Torsional levels of methyl benzoate

Let φ be the O(terminal)–C–C–C dihedral angle of methyl benzoate (SMILES COC(=O)c1ccccc1), with the dihedral O–C–O–C near 0°. In cm⁻¹, on 2π-periodic functions,

H = −F d²/dφ² + V, F = 0.472, V = 922 − 1017 cos 2φ + 95 cos 4φ.

V was fitted to MP2/def2-TZVP energies along a relaxed scan (rms error 5 cm⁻¹), and F to the inverse reduced moment of inertia; the rounded numbers define H. Let E₀ < E₁ < … be the levels whose states are even in φ and have period π. Bound the ground level E₀ and the spacings above it, and find what they prove about the shape of methyl benzoate. All claims are about this model, not about experiment.

Bounds, including derived ones, the tabulated min U and any figure marked "at least" or "at most", are rounded outwards (lower ones down, upper ones up). Percentages come from the printed numbers.

Between 0° and 90°, V peaks at 90° (2034.0). The well at 0° has V = 0.0000 and V″ = 2548.000, so its harmonic quantum is √(2·0.472·2548.000) = 49.0440 and its harmonic ground level 24.5220.

For any S(φ), Barta's inequality with exp S gives E₀ ≥ min U, where U = V − 0.472(S″ + S′²). A cosine series S makes U a polynomial in cos 2φ, whose minimum is checked by Sturm's theorem.

S = 12.9 cos 2φ gives U ≈ 764.909 − 992.645 cos 2φ + 252.091 cos 4φ, with the minimum 24.233 at 5°.

S = 18.19897 cos 2φ − 1.29202 cos 4φ gives a U with the minima 24.60232 at 0° and 24.60225 at 10°.

S = 20.195403 cos 2φ − 2.0939682 cos 4φ + 0.134959 cos 6φ gives a U with the minima 24.608426 at 4° and 24.608437 at 13°.

cosines in S | best min U found | distance to the upper bound 24.608632, relative to the zero-point energy 24.6 | time
1 | 24.23 | 1.5% | 80 ms
2 | 24.6022 | 0.026% | 100 ms
3 | 24.60842 | 0.00086% | 200 ms

Excited levels need another argument. Keep cos mφ for even m ≤ M. Within the omitted waves H ≥ 0.472m², and only the first 2 of them couple back, so a finite matrix bounds every level from below. That floor passes E₁ only from m ≈ √(123.7/0.472) = 16.2. The upper ends are Ritz values, and the results after this table use M = 50. Rows that would repeat the one above are left out.

M | E₀ | E₁ | time
10 | [−197, 31] | [37, 232] | 6 ms
20 | [−43, 25] | [24, 126] | 8 ms
30 | [24.608629, 24.608633] | [123.6566, 123.6611] | 10 ms
40 | [24.608631, 24.608632] | [123.660501, 123.660502] | 10 ms

In this table Barta's bound with 3 cosines is passed at M = 30. The lowest harmonic level, 24.5220, is too low by at least 0.086.

With E₁ in [123.660501, 123.660502], the spacing E₁ − E₀ is 99.051 to 99.052. The same truncation works in the other sectors, where the bounds are subtracted before rounding. Among sin mφ with even m, the lowest level is 49.377 to 49.378 above E₀. Among cos mφ with odd m, the lowest level is at most 2×10⁻⁹ above E₀. Among sin mφ with odd m, the lowest level is 49.377 to 49.378 above E₀. E₀ is about 2009.4 below the lowest peak, at 90°.

Gaps and ratios use the printed bounds unless stated. Intermediate decimals and uncertified values are each rounded from full precision.